Free energy of the spin-½ Heisenberg antiferromagnet on the fluorite net with two types of bond at T = 6

The infinite fluorite net has sites A, B and C in each cell (x,y,z). With a bare letter meaning cell 0, the bonds of type 1 are the translates of A–B, A–B(−1,0,0), A–B(0,−1,0), B–C, B–C(−1,0,0) and B–C(0,−1,0); those of type 2 are the translates of A–B(0,0,−1) and B–C(0,0,−1). Each site has Pauli matrices σ = (X, Y, Z), and H is the sum of σᵢ·σⱼ over bonds of type 1 and (1/4) σᵢ·σⱼ over bonds of type 2. Bound f = −T ln tr e^(−H/T) per site.

Bounds are rounded outwards (lower ones down, upper ones up). Gaps and their scale Δ come from the printed numbers, and Δ is rounded up.

Cover the lattice with copies of a tile of N sites. The product of their Gibbs states gives Nf ≤ −T ln tr e^(−H_tile/T) + ⟨cut bonds⟩ (Gibbs–Bogoliubov).

The tile 1 = A, 2 = B, 3 = C has these levels.
total spin 1/2: −4, 0
total spin 3/2: 2
The trace is 2e^(2/3) + 2 + 4e^(−1/3) ≈ 8.7616, and the cut bonds average zero, so f ≤ −4.3407.

The tile 1 = A, 2 = B, 3 = C, 4 = A(0,1,0), 5 = B(0,1,0), 6 = C(0,1,0), repeated by (1,0,0), (0,2,0) and (0,0,1), has these levels.
total spin 0: −4 − 2√5, −6 (×2), −4 + 2√5, 2
total spin 1: the characteristic polynomial has the factor E⁴ + 12E³ + 8E² − 144E − 112, and the levels are −9.805, −2 − 2√2, −4.596, −2 (×2), −0.781, −2 + 2√2, 2, 3.182
total spin 2: −2√3, 2 − 2√2, 2, 2√3, 2 + 2√2
total spin 3: 6
With them unrounded, the trace is 3e^(1.63) + e^(1.41) + 2e^(1) + 3e^(0.80) + 3e^(0.77) + … ≈ 83.886, so f ≤ −4.4294.

These are the bounds from the tiles found to keep the most squared coupling, with times that leave out that search.
N | bonds kept | f ≤ | time
3 | 2 of 8 | −4.3407 | <0.01 s
6 | 6 of 16 | −4.4294 | <0.01 s
9 | 11 of 24 | −4.4877 | 0.03 s
12 | 16 of 32 | −4.5164 | 1 s

Now order the sites by z, then y, then x, then letter. Give each a shield, a few earlier sites, and let h be its bonds to earlier sites. By strong subadditivity, f is at least the mean over sites of ⟨h⟩ − T[S(site and shield) − S(shield)]. Each term alone is at least −T ln λmax(R), where R is e^(−h/T) traced over the site.
A has the earlier neighbours B(−1,0,0), B(0,−1,0), B(0,0,−1), and R has eigenvalues 2.005 (×2), 2.198 (×2), 2.290 (×4). Its shield then grows by C(−1,0,0), C(0,−1,0), C(0,0,−1).
B has the earlier neighbours A, C(−1,0,0), C(0,−1,0), C(0,0,−1), and R has eigenvalues 2.054 (×2), 2.115 (×6), 2.410 (×3), 2.538 (×5). Its shield then grows by B(1,−1,0), C(1,−1,0).
C has the earlier neighbour B, and R = 2.094. Its shield then grows by C(1,−1,0), C(0,1,−1), C(1,0,−1), B(2,−1,0), B(1,−1,0).
So −2 ln(2.290 × 2.538 × 2.094) gives f ≥ −5.00. The Markov entropy decomposition instead minimizes that mean over density matrices that agree wherever their images under H's symmetries overlap, with shields grown to k sites. Its gap to the best tiling's f ≤ −4.5164 is given relative to Δ = 0.577, the most that the best lower bound lets f lie below −T ln 2.
k | unknown averages | f ≥ | gap/Δ | time
1 | 24 | −4.9580 | 77% | 0.3 s
2 | 25 | −4.8862 | 64% | 0.2 s
3 | 31 | −4.8671 | 61% | 0.2 s
4 | 63 | −4.8125 | 51% | 0.4 s
5 | 234 | −4.7609 | 42% | 2 s
6 | 890 | −4.7352 | 38% | 14 s

These are some uncertified averages in the density matrices that attain those bounds, with a dash where none of them holds the sites.
average | k = 1 | k = 2 | k = 6
⟨XX⟩ on A, B | −0.254 | −0.233 | −0.195
⟨XX⟩ on A, B(0,0,−1) | −0.171 | −0.163 | −0.084
⟨ZZ⟩ on B(−1,0,0), B(0,−1,0) | 0.333 | 0.333 | 0.069
⟨ZZ⟩ on B(−1,0,0), B(0,0,−1) | 0.297 | 0.302 | 0.157
⟨ZZ⟩ on A, C(−1,0,0) | 0.333 | 0.269 | 0.062
⟨ZZ⟩ on A, C(0,0,−1) | 0.290 | 0.299 | 0.050
⟨ZZ⟩ on C(−1,0,0), C(0,−1,0) | 0.333 | 0.087 | 0.038
⟨ZZ⟩ on C(−1,0,0), C(0,0,−1) | 0.290 | 0.232 | 0.039
⟨ZZ⟩ on B, C(1,−1,0) | – | −0.273 | −0.036

With translations as the only lattice symmetry, k = 5 gives −4.7659. For comparison, the high-temperature series −T ln 2 − (49/16)T⁻¹ − (193/96)T⁻² + (2401/512)T⁻³ is no bound. It is set beside the bounds on f here.
T | k = 5 ≥ | tiles ≤ | series
24 | −16.773 | −16.721 | −16.766
12 | −8.601 | −8.492 | −8.584
6 | −4.761 | −4.516 | −4.703
3 | −3.348 | −2.781 | −3.150
3/2 | −3.183 | −2.200 | −2.585